The mean radius and kinetic energy of a valence electron in Hellmann's pseudopotential, for l = 1

One particle moves in the 3D continuum with H = −½∇² + V, where V = −1/r + exp(−r/2)/r. Its lowest state with angular momentum l = 1 is ψ, with energy E₀. Enclose the mean radius ⟨r⟩ and the kinetic energy ⟨T⟩, using trial functions that are r exp(−κr) times a polynomial of n terms. Bounds are rounded outwards. Widths are taken from the printed bounds; other table entries, intermediate steps and diagnostics use unrounded values.

The bound τ is rounded up, except where it multiplies another number. The table's energies E and the margin after “within” are rounded up too.

The core term is positive, so V ≥ −1/r, and the second l = 1 level is at least that Coulomb problem's, β = −1/18.

Take the radial trial function φ = (1 + r/2)g, with g = r exp(−r/2). Averages over the density g²r² are [rᵏ exp(−μr)] = (1/24)(k + 4)!/(1 + μ)^(k + 5). Hφ = hg, with h = −1/r + 1/8 − r/16 + (1/r + 1/2) exp(−r/2). The squared norm is 1 + 5 + 15/2 = 27/2, while [(1 + r/2)h] = −1/4 − 3/8 − 15/16 + 4/81 + 32/243 + 80/729 = −14833/11664 ≈ −1.27169 and [h²] = 5623/46656 ≈ 0.120520. So E ≈ −0.094199, which before rounding leaves the variance σ² ≈ 5.3928×10⁻⁵. By Temple and Eckart, φ's angle to ψ has tan θ ≤ τ = σ/(β − E) = 0.0073435/0.038644 ≈ 0.191.

A small angle alone does not bound an unbounded A. But expanding ⟨ψ|A|φ⟩ about either state shows that their means differ by at most τ(Δ + Δ_ψ), where Δ and Δ_ψ are the standard deviations of A in φ and ψ. For A = r, φ has ⟨A⟩ = 175/27 ≈ 6.481 and ⟨A²⟩ = 440/9, so Δ = 2.623. The gap limits ψ's spread: Aψ's excited part has the energy ½⟨A′²⟩, so Δ_ψ² ≤ ⟨A′²⟩/(2(β − E)) ≤ 3.598². So ⟨A⟩ ≤ 6.481 + 0.1900×(2.623 + 3.598) < 7.664. From below, A ≥ 0 is enough (Weinhold): ⟨A⟩ ≥ ⟨ψ|A|φ⟩²/6.481 ≥ (6.481 − 0.1900×2.623)²/(6.481(1 + τ²)) ≈ 5.330.

Take A = T. For l = 1, the kinetic energy T obeys T/2 − 1/r ≥ −1/4, so T ≤ 2(H + 1/4). The error δ = φ − ψ cos θ has ‖δ‖² ≤ τ²/(1 + τ²) = 0.0349 and, by Temple, ⟨δ|H − E₀|δ⟩ = E − E₀ ≤ σ²/(β − E) = 0.00140. So ⟨δ|T|δ⟩ ≤ 2(0.00140 + 0.0349×0.1558) ≈ 0.0137. In φ, ⟨A⟩ = 5/72 ≈ 0.06944, and since √⟨A⟩ is a norm, cos θ √⟨A⟩ in ψ is within 0.117 of 0.2635. That gives [0.021, 0.150].

Each row takes the round κ with the least τ, in a range set by a numerical estimate of ⟨r⟩, with round coefficients up to n = 2 and Ritz vectors beyond, all evaluated in exact rationals. The times leave out the search:
n | κ | ms | E | σ | τ | ⟨r⟩ in φ | in ψ | ⟨T⟩ in φ | in ψ
1 | 3/10 | 0.4 | −0.0917222 | 0.0174 | 0.483 | 8.333 | [4.1, 12.0] | 0.04500 | [0.000, 0.295]
2 | 1/2 | 0.9 | −0.0941993 | 0.00734 | 0.191 | 6.481 | [5.33, 7.67] | 0.06944 | [0.021, 0.150]
3 | 1/2 | 2 | −0.0945719 | 0.00103 | 0.0266 | 6.854 | [6.70, 7.03] | 0.06181 | [0.0538, 0.0704]
4 | 2/5 | 3 | −0.0945732 | 0.000939 | 0.0241 | 6.868 | [6.73, 7.03] | 0.06169 | [0.0544, 0.0695]
6 | 3/5 | 5 | −0.0945759 | 0.000306 | 0.00784 | 6.867 | [6.823, 6.918] | 0.06173 | [0.0593, 0.0642]
8 | 3/5 | 8 | −0.0945760 | 9.32×10⁻⁶ | 0.000239 | 6.8677 | [6.8663, 6.8693] | 0.06172 | [0.06164, 0.06180]
12 | 2/3 | 17 | −0.0945760 | 4.38×10⁻⁷ | 1.13×10⁻⁵ | 6.86768 | [6.86762, 6.86776] | 0.0617236 | [0.0617201, 0.0617272]

The last intervals are 0.0020% and 0.012% of their middles wide. Finite differences (uncertified) give ⟨r⟩ = 6.868 and ⟨T⟩ = 0.06172, and the rest of the spectrum from −0.0466, so β keeps 81% of the gap. The worked φ's true tan θ is 0.072, against 0.20. For ⟨r⟩, the true Δ_ψ is 2.78, against the last row's bound of 3.58.